The order of the low levels of Li₂H₂⁶⁺ (line with spacings R, 3R/2 and R, R = 1.25 bohr)

Two electrons move in the continuum around fixed nuclei: Li(1), Li(2), H(1) and H(2) lie on a line in that order, with spacings R, 3R/2 and R, where R = 1.25. In atomic units Ĥ = h₁ + h₂ + 1/r₁₂, with h = −∇²/2 − 3/r_Li(1) − 3/r_Li(2) − 1/r_H(1) − 1/r_H(2). Energies omit the nuclear repulsion, 1/1.25 + 9/1.25 + 3/1.875 + 2·3/3.125 + 3/4.375 ≈ 12.206. The point group is C∞v, of whose rotations about the z axis only multiples of 45° are used to sort the states. Levels are numbered 1¹Σ⁺, 2¹Σ⁺, … in each sector. How much of their order can be proved?

Bounds are rounded outwards (lower ones down, upper ones up). Gaps come from the printed numbers.

The states of h below −1.35 are counted by the eigenvalues above 1 of its Birman–Schwinger kernel. Expanding that in 2024 Sturmians, with a bound on the rest, shows that eigenvalue number 34 is at most 0.989, so there are only 33: 11×σ + 7×π + 3×δ + φ. Gaussian orbitals |i⟩ approximate those, and 4×σ + 2×π more allow for correlation. Bounds on their residuals prove h ≥ Σ eᵢ|i⟩⟨i| − 1.35(1 − P), where P projects on all 41. These are the main ones used below, with their radius about the centre of charge, their mean inverse distance from each kind of centre (which shows where they sit) and their e:

orbital | √⟨r²⟩ | ⟨1/r_Li(1)⟩ | ⟨1/r_Li(2)⟩ | ⟨1/r_H(1)⟩ | ⟨1/r_H(2)⟩ | e
1σ | 0.967 | 1.60 | 2.20 | 0.45 | 0.28 | −8.108
2σ | 1.24 | 2.31 | 1.75 | 0.41 | 0.27 | −7.009
1π | 1.43 | 0.84 | 0.94 | 0.41 | 0.27 | −3.901
3σ | 1.67 | 0.46 | 0.78 | 1.15 | 0.58 | −3.815
4σ | 1.8 | 0.84 | 0.87 | 0.40 | 0.28 | −3.213
5σ | 2.2 | 0.75 | 0.72 | 0.66 | 0.58 | −3.029

Without repulsion a configuration has its bare energy, the sum of its e. A state with an electron outside P is only known to lie above −8.108 − 1.35 = −9.458, a ceiling on every bound from these orbitals. Bazley's projection restores part of the repulsion: by Cauchy–Schwarz, 1/r₁₂ is at least the operator that is (Q r₁₂ Q)⁻¹ on a set Q of configurations and 0 elsewhere, so that replacement lowers every level. Here Q holds all 1681 products, and the true Ĥ in the same space gives upper bounds (49 s). Each gap is relative to the level's distance below the one-electron ion at −8.086.

level | leading configuration (uncertified) | its bare energy | lower | upper | gap
1¹Σ⁺ | (1σ)² 93% | −8.108 − 8.108 = −16.216 | −15.002 | −14.905 | 1.4%
1³Σ⁺ | 1σ 2σ over 99% | −8.108 − 7.009 = −15.117 | −14.321 | −14.262 | 0.96%
2¹Σ⁺ | 1σ 2σ 93% | −8.108 − 7.009 = −15.117 | −13.525 | −13.312 | 4.1%
3¹Σ⁺ | (2σ)² 90% | −7.009 − 7.009 = −14.018 | −12.704 | −12.516 | 4.2%
2³Σ⁺ | 1σ 3σ 95% | −8.108 − 3.815 = −11.923 | −11.401 | −11.371 | 0.91%
4¹Σ⁺ | 1σ 3σ 91% | −8.108 − 3.815 = −11.923 | −11.367 | −11.327 | 1.2%
1³Π | 1σ 1π 98% | −8.108 − 3.901 = −12.009 | −11.248 | −11.207 | 1.3%
1¹Π | 1σ 1π 96% | −8.108 − 3.901 = −12.009 | −11.152 | −11.085 | 2.2%
3³Σ⁺ | 1σ 4σ 72% | −8.108 − 3.213 = −11.321 | −10.714 | −10.679 | 1.3%
5¹Σ⁺ | 1σ 4σ 65% | −8.108 − 3.213 = −11.321 | −10.668 | −10.613 | 2.2%
4³Σ⁺ | 1σ 5σ 57% | −8.108 − 3.029 = −11.137 | −10.528 | −10.474 | 2.3%

The same calculation puts every other level at −10.464 or above, so exactly 5·1 + 1·2 + 4·3 + 1·6 = 25 states lie lower, counting each level's spin and spatial degeneracy. The proved order is 1¹Σ⁺ < 1³Σ⁺ < 2¹Σ⁺ < 3¹Σ⁺ < 2³Σ⁺ < 4¹Σ⁺ < 1³Π < 1¹Π < 3³Σ⁺ < 5¹Σ⁺ < 4³Σ⁺. Repulsion puts 4¹Σ⁺ below 1¹Π, although 1σ 3σ starts 0.086 above 1σ 1π.

Separate Temple–Lehmann bounds with correlated Gaussians narrow 1¹Σ⁺ to [−14.910218, −14.9101745], 1³Σ⁺ to [−14.2636793, −14.2636568], 2¹Σ⁺ to [−13.32838, −13.32826], 3¹Σ⁺ to [−12.52969, −12.52947] and 1³Π to [−11.21145, −11.21039].

Where one configuration makes up at least half of both a triplet and a singlet of the same symmetry, the best of these enclosures test Hund's rule. The means are those of the pure configuration in each spin:

configuration | levels | ⟨r₁₂⟩ | ⟨1/r₁₂⟩ | singlet − triplet | lower level
1σ 2σ | 1³Σ⁺, 2¹Σ⁺ | 1.35, 0.738 | 0.818, 1.88 | [0.9352768, 0.9354193] | triplet
1σ 3σ | 2³Σ⁺, 4¹Σ⁺ | 2.09, 2.06 | 0.578, 0.661 | [0.004, 0.074] | triplet
1σ 1π | 1³Π, 1¹Π | 1.44, 1.31 | 0.812, 0.983 | [0.05839, 0.12645] | triplet
1σ 4σ | 3³Σ⁺, 5¹Σ⁺ | 1.68, 1.66 | 0.699, 0.809 | [0.011, 0.101] | triplet